²²F in the p1/2–s1/2–d5/2 shell model with a quadrupole force

²²F is modelled as three protons and seven neutrons outside an inert ¹²C core, in the finite basis of the orbits 0p1/2, 1s1/2 and 0d5/2 at ε = 0, 3.1 and 3.9 MeV. They interact only through the force −0.4 MeV·(r₁r₂/b²)² P₂(cos θ₁₂) between distinct nucleons, for oscillator orbitals of length b. Bound the ground-state energy E, the lowest of 1,888 levels.

After allowing for any numerical error, bounds are rounded outwards (lower ones down, upper ones up). Gaps come from the printed numbers, and each set of other percentages is rounded to sum to 100%.

Diagonal elements of the interaction V, in MeV:
p1/2–p1/2, J = 0, 1: 0, 0
p1/2–s1/2, J = 0, 1: 0, 0 (T = 0) and 0, 0 (T = 1)
p1/2–d5/2, J = 2, 3: 0, 0 (T = 0) and 0, 0 (T = 1)
s1/2–s1/2, J = 0, 1: 0, 0
s1/2–d5/2, J = 2, 3: 0.16, −0.80 (T = 0) and −0.16, 0.80 (T = 1)
d5/2–d5/2, J = 0…5: −1.12, −0.74, −0.11, 0.46, 0.56, −0.40
Between J = 0 pairs in p1/2, s1/2, d5/2, V ≈ [0, 0, 0; 0, 0, −1.39; 0, −1.39, −1.12].

Average over all determinants of protons (p1/2)² (s1/2)¹, neutrons (p1/2)² (s1/2)² (d5/2)³. Pair counts times means of the unrounded V, isospin 0 then 1, are 1.5·(−0.400) + 7.5·0.400 for s1/2–d5/2 and 3·0.224 for d5/2–d5/2, with a mean of 0 for the other 33 pairs. With Σε = 21, this centroid gives E ≤ 24.08.

H is the sum over 45 pairs of V + (ε₁ + ε₂)/9, whose lowest eigenvalues, with their (J, T), are at least −1.246 (0⁺, 1), −0.703 (3⁺, 0), −0.578 (1⁺, 0) and −0.120 (2⁺, 1). So E ≥ 45·(−1.246) ≥ −56.07. By Yang's bound one pair state holds at most 10·12/(2·20) = 3 pairs, so filling the multiplets gives E ≥ 9·(−1.246) + 21·(−0.703) + 9·(−0.578) + 6·(−0.120) ≥ −31.90.

Minimizing ⟨H⟩ over two-body density matrices that obey necessary conditions gives a lower bound. Coupled to good angular momentum, the matrix has 30 entries, with ⟨T²⟩ ≥ 6. D, Q and G require ⟨O†O⟩ ≥ 0 for O = aa, a†a† and a†a, and T1 and T2 require ⟨O†O + OO†⟩ ≥ 0 for a†a†a† and a†a†a, in blocks labelled by the rank, parity and isospin of O. Where a row's optimum clearly violates a block not yet imposed, one is named. The last row gives up isospin averaging, to fix exactly Z = 3 valence protons.
conditions | blocks, largest size | E ≥ | gap | violated eigenvalue | time
D | 16, 3 | −56.06 | 2477% | G(1⁺, 0): −6.8 | 20 ms
DQ | 32, 3 | −43.85 | 2084% | G(1⁺, 0): −4.0 | 30 ms
DG | 36, 3 | 13.37 | 244% | Q(1⁺, 0): −0.091 | 30 ms
DQG | 52, 3 | 13.70 | 234% | T2(3/2⁺, 1/2): −0.24 | 40 ms
+T1 | 75, 8 | 16.03 | 159% | T2(3/2⁺, 1/2): −0.16 | 80 ms
+T2 | 102, 24 | 17.25 | 120% | – | 0.2 s
+sharp Z | 110, 48 | 19.69 | 41% | – | 0.8 s
From above, Hartree–Fock (0.1 s) gives 22.16 and diagonalization in the better parity sector (948 states, 80 ms) gives 20.97. So 19.69 ≤ E ≤ 20.97 MeV, with the lower bound from the +sharp Z row, whose own certificate isn't printed. Gaps to that upper bound are shares of 3.11 MeV, the trial state's gain below the centroid.

In the trial state, the DQG certificate's squares make up its gap of 7.27 MeV (G 82%, D 18%). Of its 20 G blocks, these matter most. Listed, from unrounded values, are the lowest eigenvalue at the DQ optimum, the MeV lost if the block is dropped, its squares' value in the trial state, and the main transitions in its leading square.
block | eigenvalue | loss | value | transitions
(1⁺, 0) | −4.00 | 6.3 | 0.37 | 100% d5/2→d5/2
(3⁺, 0) | −4.00 | 2.7 | 1.06 | 55% d5/2→s1/2, 26% s1/2→d5/2, 19% d5/2→d5/2
(1⁺, 1) | −1.00 | 0.51 | 1.32 | 57% s1/2→s1/2, 43% d5/2→d5/2
(0⁺, 1) | −0.12 | 0.15 | 1.12 | 50% p1/2→p1/2, 31% d5/2→d5/2, 19% s1/2→s1/2
(2⁺, 1) | −1.00 | 0.069 | 0.57 | 55% d5/2→s1/2, 27% d5/2→d5/2, 18% s1/2→d5/2
(3⁺, 1) | −1.00 | 0.068 | 1.27 | 41% d5/2→s1/2, 34% d5/2→d5/2, 25% s1/2→d5/2
(2⁺, 0) | −4.00 | 0.045 | 0.23 | 77% d5/2→d5/2, 15% d5/2→s1/2, 8% s1/2→d5/2
(1⁻, 0) | 0.50 | 0.0093 | <0.001 | 100% s1/2→p1/2

The orbits' occupations (uncertified), and the number of pairs in the fullest J = 0 isotriplet, with I the total spin:
optimum | p1/2 | s1/2 | d5/2 | pairs | ⟨I²⟩
DQ | 2.00 | 2.00 | 6.00 | 36.00 | −437.6
DQG | 3.35 | 2.00 | 4.65 | 2.35 | 0.0
+T1 | 3.95 | 1.43 | 4.63 | 2.95 | 0.0
+T2 | 3.65 | 1.94 | 4.41 | 2.65 | 0.1
Hartree–Fock | 4.00 | 1.96 | 4.04 | 3.00 | 13.4
diagonalization | 4.00 | 1.60 | 4.40 | 3.00 | 2.0

With ⟨H⟩ ≤ 20.98 (just above the upper bound) added, the last rung proves that the lowest state has, on average, 2.73 to 4.00 nucleons in p1/2, 0.59 to 3.07 in s1/2 and 3.33 to 5.86 in d5/2.